Adsorbed layer on the honeycomb lattice, with V₁, V₂, V₃ and V₄

The infinite honeycomb lattice consists of the integer points (x, y) with x − y not divisible by 3, with metric R² = x² + xy + y². Each site has an occupation n = 0 or 1, and H = Σ V nᵢnⱼ, counting each pair once, with couplings labelled by symmetry class. The particles model adatoms on the threefold hollows of a close-packed layer, ignoring any lower symmetry of the substrate.

class | R² | example | pairs per site
1 | 1 | (1,0) to (0,1) | 3/2
2 | 3 | (2,0) to (0,1) | 3
3 | 4 | (−1,0) to (1,0) | 3/2
4 | 7 | (−2,0) to (0,1) | 3

Bound the least energy per site E₀ at each coverage θ from 0 to 1/2, for (V₁, V₂, V₃, V₄) = (5, 3, 4, 4), (−4, 1, 1, 1), (3, 2, 1, −1) and (3, 3, 2, 1).

With spatial averages θ = ⟨n⟩ and P = ⟨nᵢnⱼ⟩, the energy per site is E = (3/2)V₁P₁ + 3V₂P₂ + (3/2)V₃P₃ + 3V₄P₄. An inequality that holds in every state of a small cluster can be averaged over all the cluster's symmetry images. That makes it a linear constraint on these moments in any configuration, periodic or not. Below, a, b, c, … are the values on a cluster's sites, in order, and brackets give the classes of their pairs. Coexisting domains of two structures attain the chord between their points (θ, E). Kanamori's method proves a chord to be E₀ by writing E minus the chord as a sum of nonnegative terms.

For (5, 3, 4, 4), E = (15/2)P₁ + 9P₂ + 6P₃ + 12P₄. A search of periodic cells suggests these structures, with moments (θ, P₁, P₂, P₃, P₄):
I: the empty lattice; (0, 0, 0, 0, 0); E = 0
II: particles only at (0,1), with periods (3,0), (0,3) (6-site √3×√3 cell); (1/6, 0, 0, 0, 0); E = 0
III: particles only at (1,0), (0,2), with periods (3,0), (0,3) (6-site √3×√3 cell); (1/3, 0, 1/6, 0, 0); E = 3/2
IV: particles only where x − y ≡ 1 mod 3 (2-site cell); (1/2, 0, 1/2, 0, 0); E = 9/2

Chord I–II is exact, as E = (15/2)P₁ + 9P₂ + 6P₃ + 12P₄ ≥ 0.
On the 6-site cluster a (1,−1), b (1,0), c (2,0), d (−1,1), e (0,1), f (0,2) [ab, bc, be, de, ef in class 1; ac, ae, bd, bf, ce, df in 2; ad, cf in 3; af, cd in 4], the integer N = a+b+c+d+e+f has ⟨N⟩ = 6θ and ⟨N²⟩ = 6θ + 10P₁ + 12P₂ + 4P₃ + 4P₄, so (N−1)(N−2) ≥ 0 gives L₁ = 1 − 6θ + 5P₁ + 6P₂ + 2P₃ + 2P₄ ≥ 0.
Chord II–III is exact, as E − (9θ − 3/2) = (3/2)L₁ + 3P₃ + 9P₄ ≥ 0.
On the rectangle a (−1,0), b (1,0), c (−2,2), d (0,2) [ac, bd in 2; ab, cd in 3; ad, bc in 4], N = a+b+c+d has ⟨N⟩ = 4θ and ⟨N²⟩ = 4θ + 4P₂ + 4P₃ + 4P₄, so (N−1)(N−2) ≥ 0 gives L₂ = 1 − 4θ + 2P₂ + 2P₃ + 2P₄ ≥ 0.
On the parallelogram a (1,0), b (2,0), c (−1,1), d (0,1) [ab, ad, cd in 1; ac, bd in 2; bc in 4], N = a+b+c+d has ⟨N⟩ = 4θ and ⟨N²⟩ = 4θ + 6P₁ + 4P₂ + 2P₄, so (N−1)(N−2) ≥ 0 gives L₃ = 1 − 4θ + 3P₁ + 2P₂ + P₄ ≥ 0.
Chord III–IV is exact, as E − (18θ − 9/2) = 3L₂ + (3/2)L₃ + 3P₁ + (9/2)P₄ ≥ 0.

So at chemical potential μ the ground state has θ = 1/6 for 0 < μ < 9 and θ = 1/3 for 9 < μ < 18. A linear program at fixed θ also bounds E₀, starting from the range that the one-site moment leaves each term alone (Fréchet's inequalities). The table gives its bound at the θ of II, III and IV as larger clusters are admitted, and the worst gap there, relative to the 33/8 by which IV beats a random arrangement with the same θ, which has E = 69/8.

θ | 1/6 | 1/3 | 1/2 | gap
each term alone (Fréchet) | 0 | 0 | 0 | 109%
plus L on ≤ 4 sites | 0 | 3/2 | 9/2 | 0
plus L on ≤ 6 sites | 0 | 3/2 | 9/2 | 0

For (−4, 1, 1, 1), E = −6P₁ + 3P₂ + (3/2)P₃ + 3P₄. The candidates are:
I: θ = 0, E = 0
V: particles only at (0,−1), (1,−1), (−1,0), (1,0), (−1,1), (0,1), with periods (3,3), (−3,6) (18-site 3×3 cell); (1/3, 2/9, 1/9, 1/9, 0); E = −5/6
VI: particles only where 4x − y ≡ 1, 2, 5, 7, 10, 11 mod 21 (14-site √7×√7 cell); (3/7, 2/7, 1/7, 1/7, 1/14); E = −6/7
VII: vacancies only where 4x − y ≡ 1, 2, 5, 7, 10, 11 mod 21 (14-site √7×√7 cell); (4/7, 3/7, 2/7, 2/7, 3/14); E = −9/14

On the centred triangle a (1,−1), b (1,0), c (2,0), d (0,1) [ab, bc, bd in 1; ac, ad, cd in 2], N = a−b+c+d has ⟨N⟩ = 2θ and ⟨N²⟩ = 4θ − 6P₁ + 6P₂, so N(N−1) ≥ 0 gives L₄ = θ − 3P₁ + 3P₂ ≥ 0.
On a (0,−1), b (1,0), c (2,0), d (0,1) [bc, bd in 1; ab, cd in 2; ad in 3; ac in 4], N = a−b+c+d has ⟨N⟩ = 2θ and ⟨N²⟩ = 4θ − 4P₁ + 2P₃ + 2P₄, so N(N−1) ≥ 0 gives L₅ = θ − 2P₁ + P₃ + P₄ ≥ 0.
Chord I–V is exact, as E + (5/2)θ = L₄ + (3/2)L₅ + (3/2)P₄ ≥ 0.
On (1,0), (2,0), (0,1) [ab, ac in 1; bc in 2], (b+c−a)(b+c−a−1) ≥ 0 gives L₆ = θ − 2P₁ + P₂ ≥ 0.
On a (0,−1), b (1,−1), c (−1,0), d (1,0), e (2,0), f (−1,1), g (0,1), k (0,2), add these lines, whose means follow the arrows:
  d + g − (b + f) − 2(e + k) → −4θ
  −(ab + cf + de + gk) − 2ac → −6P₁
  2(af + bc) + be + fk − (ad + bg + cg + df) → 2P₂
  2ek + ag + cd → 4P₃
  2(ae + bk + ck + ef) → 8P₄
Over 2⁸ states the least sum is −2, so L₇ = 1 − 2θ − 3P₁ + P₂ + 2P₃ + 4P₄ ≥ 0.
Chord V–VI is exact, as E − (−(1/4)θ − 3/4) = (1/4)L₄ + (3/2)L₆ + (3/4)L₇ ≥ 0.
On (1,0), (3,1), (0,2) [ac in 2; ab, bc in 4], (a+b+c−1)(a+b+c−2) ≥ 0 gives L₈ = 1 − 3θ + P₂ + 2P₄ ≥ 0.
On a (1,−1), b (1,0), c (2,0), d (−1,1), e (0,2) [ab, bc in 1; ac, bd, be, de in 2; ad, ce in 3; ae, cd in 4], N = a−b+c+d+e has ⟨N⟩ = 3θ and ⟨N²⟩ = 5θ − 4P₁ + 4P₃ + 4P₄, so (N−1)(N−2) ≥ 0 gives L₉ = 1 − 2θ − 2P₁ + 2P₃ + 2P₄ ≥ 0.
Chord VI–VII is exact, as E − ((3/2)θ − 3/2) = (9/4)L₆ + (3/4)L₈ + (3/4)L₉ ≥ 0.
So θ = 1/3 for −5/2 < μ < −1/4 and θ = 3/7 for −1/4 < μ < 3/2. At θ = 3/7 the linear program's bound, with Fréchet's inequalities always kept, drops from −6/7 to −15/14 without L₆. No other single L matters there.

For (3, 2, 1, −1), E = (9/2)P₁ + 6P₂ + (3/2)P₃ − 3P₄. The candidates are:
I: θ = 0, E = 0
VIII: particles only where 4x − y ≡ 1, 8 mod 18 (12-site cell); (1/6, 0, 0, 0, 1/12); E = −1/4
IX: particles only where x − y ≡ 1, 5 mod 9 (6-site cell); (1/3, 0, 1/9, 1/9, 2/9); E = 1/6
X: particles only where 4x − y ≡ 1, 2, 4, 11 mod 12 (8-site cell); (1/2, 1/6, 1/6, 1/3, 1/3); E = 5/4

On the sites of L₈, (a−b+c)(a−b+c−1) ≥ 0 gives L₁₀ = θ + P₂ − 2P₄ ≥ 0.
Chord I–VIII is exact, as E + (3/2)θ = (3/2)L₁₀ + (9/2)P₁ + (9/2)P₂ + (3/2)P₃ ≥ 0.
On the regular hexagon a (1,0), b (2,0), c (0,1), d (2,1), e (0,2), f (1,2) [ab, ac, bd, ce, df, ef in 1; ad, ae, bc, bf, cf, de in 2; af, be, cd in 3], N = a+b+c+d+e+f has ⟨N⟩ = 6θ and ⟨N²⟩ = 6θ + 12P₁ + 12P₂ + 6P₃, so (N−1)(N−2) ≥ 0 gives L₁₁ = 1 − 6θ + 6P₁ + 6P₂ + 3P₃ ≥ 0.
On a (0,−1), b (1,−1), c (−1,0), d (2,0), e (−1,1), f (2,1), g (0,2), k (1,2), add:
  b + d + e + g → 4θ
  ac + fk → 2P₁
  ae + bc + bd + dk + eg + fg → 6P₂
  −(be + dg) → −2P₃
  −(ad + bf + cg + ek) − 2(bg + de) → −8P₄
Over 2⁸ states the least sum is 0, so L₁₂ = 2θ + P₁ + 3P₂ − P₃ − 4P₄ ≥ 0.
Chord VIII–IX is exact, as E − ((5/2)θ − 2/3) = (1/2)L₁₀ + (2/3)L₁₁ + (1/2)L₁₂ ≥ 0.
On the sites of L₁₁, N = a+b+c+d+e+f has ⟨N⟩ = 6θ and ⟨N²⟩ = 6θ + 12P₁ + 12P₂ + 6P₃, so (N−2)(N−3) ≥ 0 gives L₁₃ = 1 − 4θ + 2P₁ + 2P₂ + P₃ ≥ 0.
Chord IX–X is exact, as E − ((13/2)θ − 2) = (1/2)L₁₀ + (1/2)L₁₂ + 2L₁₃ ≥ 0.
So θ = 1/6 for −3/2 < μ < 5/2 and θ = 1/3 for 5/2 < μ < 13/2. At θ = 1/2 the linear program's bound drops from 5/4 to 9/8 without L₁₀, 25/22 without L₁₂ and 9/14 without L₁₃. No other single L matters there.

For (3, 3, 2, 1), E = (9/2)P₁ + 9P₂ + 3P₃ + 3P₄. The candidates are:
I: θ = 0, E = 0
II: θ = 1/6, E = 0
XI: particles only where 7x − y ≡ 1, 2, 5, 22 mod 24 (16-site cell); (1/4, 1/12, 0, 0, 1/24); E = 1/2
XII: particles only where x + y ≡ 0 mod 3 (6-site √3×√3 cell); (1/3, 1/9, 0, 1/9, 1/9); E = 7/6
XIII: particles only where 7x − y ≡ 1, 2, 4, 5, 8, 22 mod 24 (16-site cell); (3/8, 1/6, 1/24, 1/12, 1/8); E = 7/4
XIV: particles only at (0,1), (0,2), (1,2), with periods (3,0), (0,3) (6-site √3×√3 cell); (1/2, 2/9, 1/6, 2/9, 2/9); E = 23/6

Chord I–II is exact, as E = (9/2)P₁ + 9P₂ + 3P₃ + 3P₄ ≥ 0.
On the sites of L₇, add:
  −(b + d + e + f + g + k) → −6θ
  bd + de + dg + fg + gk − ac → 4P₁
  ad + af + bc + be + bg + cg + df + dk + eg + fk → 10P₂
  bf + ek → 2P₃
  ae + bk + ck + ef → 4P₄
Over 2⁸ states the least sum is −1, so L₁₄ = 1 − 6θ + 4P₁ + 10P₂ + 2P₃ + 4P₄ ≥ 0.
Chord II–XI is exact, as E − (6θ − 1) = (1/2)L₁ + (1/2)L₁₄ + P₂ + P₃ ≥ 0.
On the sites of L₉, N = a+b+c+d+e has ⟨N⟩ = 5θ and ⟨N²⟩ = 5θ + 4P₁ + 8P₂ + 4P₃ + 4P₄, so (N−1)(N−2) ≥ 0 gives L₁₅ = 1 − 5θ + 2P₁ + 4P₂ + 2P₃ + 2P₄ ≥ 0.
Chord XI–XII is exact, as E − (8θ − 3/2) = (9/10)L₁ + (2/5)L₄ + (3/5)L₁₅ ≥ 0.
On a (1,0), b (2,0), c (−1,1), d (0,2) [ab in 1; ac, ad, cd in 2; bd in 3; bc in 4], N = a+b+c+d has ⟨N⟩ = 4θ and ⟨N²⟩ = 4θ + 2P₁ + 6P₂ + 2P₃ + 2P₄, so (N−1)(N−2) ≥ 0 gives L₁₆ = 1 − 4θ + P₁ + 3P₂ + P₃ + P₄ ≥ 0.
On the sites of L₁, N = a+b+c+d+e+f has ⟨N⟩ = 6θ and ⟨N²⟩ = 6θ + 10P₁ + 12P₂ + 4P₃ + 4P₄, so (N−2)(N−3) ≥ 0 gives L₁₇ = 3 − 12θ + 5P₁ + 6P₂ + 2P₃ + 2P₄ ≥ 0.
Chord XII–XIII is exact, as E − (14θ − 7/2) = 2L₁₆ + (1/2)L₁₇ ≥ 0.
On (2,0), (0,1), (1,2) [all pairs in class 2], (a+b+c−1)(a+b+c−2) ≥ 0 gives L₁₈ = 1 − 3θ + 3P₂ ≥ 0.
On a (0,−2), b (2,−2), c (0,−1), d (1,−1), e (−2,0), f (−1,0), g (1,0), k (2,0), l (−1,1), m (0,1), o (−2,2), p (0,2), add:
  −4(a + b + e + k + o + p) − 7(c + d + f + g + l + m) → −66θ
  ac + bd + cd + cf + dg + ef + fl + gk + gm + lm + lo + mp → 12P₁
  2(ad + af + bc + bg + ce + cg + cl + df + dk + dm + el + fm + fo + gl + gp + km + lp + mo) → 36P₂
  2(cm + dl + fg) + ab + ae + bk + eo + kp + op → 12P₃
  ag + al + bf + bm + ck + co + de + dp + em + fp + go + kl → 12P₄
Over 2¹² states the least sum is −19, so L₁₉ = 19 − 66θ + 12P₁ + 36P₂ + 12P₃ + 12P₄ ≥ 0.
On a (2,−2), b (0,−1), c (1,−1), d (3,−1), e (−1,0), f (1,0), g (2,0), k (−1,1), l (0,1), m (2,1), o (−2,2), p (0,2), r (1,2), s (−1,3), add:
  −2(a + b + d + e + m + o + r + s) − 3(c + g + k + p) − 6(f + l) → −40θ
  2fl + cf + fg + kl + lp → 6P₁
  2(ab + dm + eo + rs) + af + bf + cg + cl + df + el + fk + fm + fp + gl + kp + lo + lr + ls → 22P₂
  ag + bl + cd + ck + ef + fr + gp + ks + lm + op → 10P₃
  al + bg + cm + cp + dl + ep + fo + fs + gk + kr → 10P₄
Over 2¹⁴ states the least sum is −11, so L₂₀ = 11 − 40θ + 6P₁ + 22P₂ + 10P₃ + 10P₄ ≥ 0.
Chord XIII–XIV is not proved: E − ((50/3)θ − 1385/306) = (59/102)L₁₇ + (8/51)L₁₈ + (16/153)L₁₉ + (1/17)L₂₀ ≥ 0 falls 4/153 short, at moments (43/102, 10/51, 3/34, 2/17, 8/51) for which no structure was found.
So θ = 1/6 for 0 < μ < 6, θ = 1/4 for 6 < μ < 8 and θ = 1/3 for 8 < μ < 14. This leaves out the structures next to an unproved chord. At θ = 1/2 the linear program's bound drops from 23/6 to 15/4 without L₁₇ and 143/38 without L₁₉. No other single L matters there.

The searches whose results were kept took 1 s.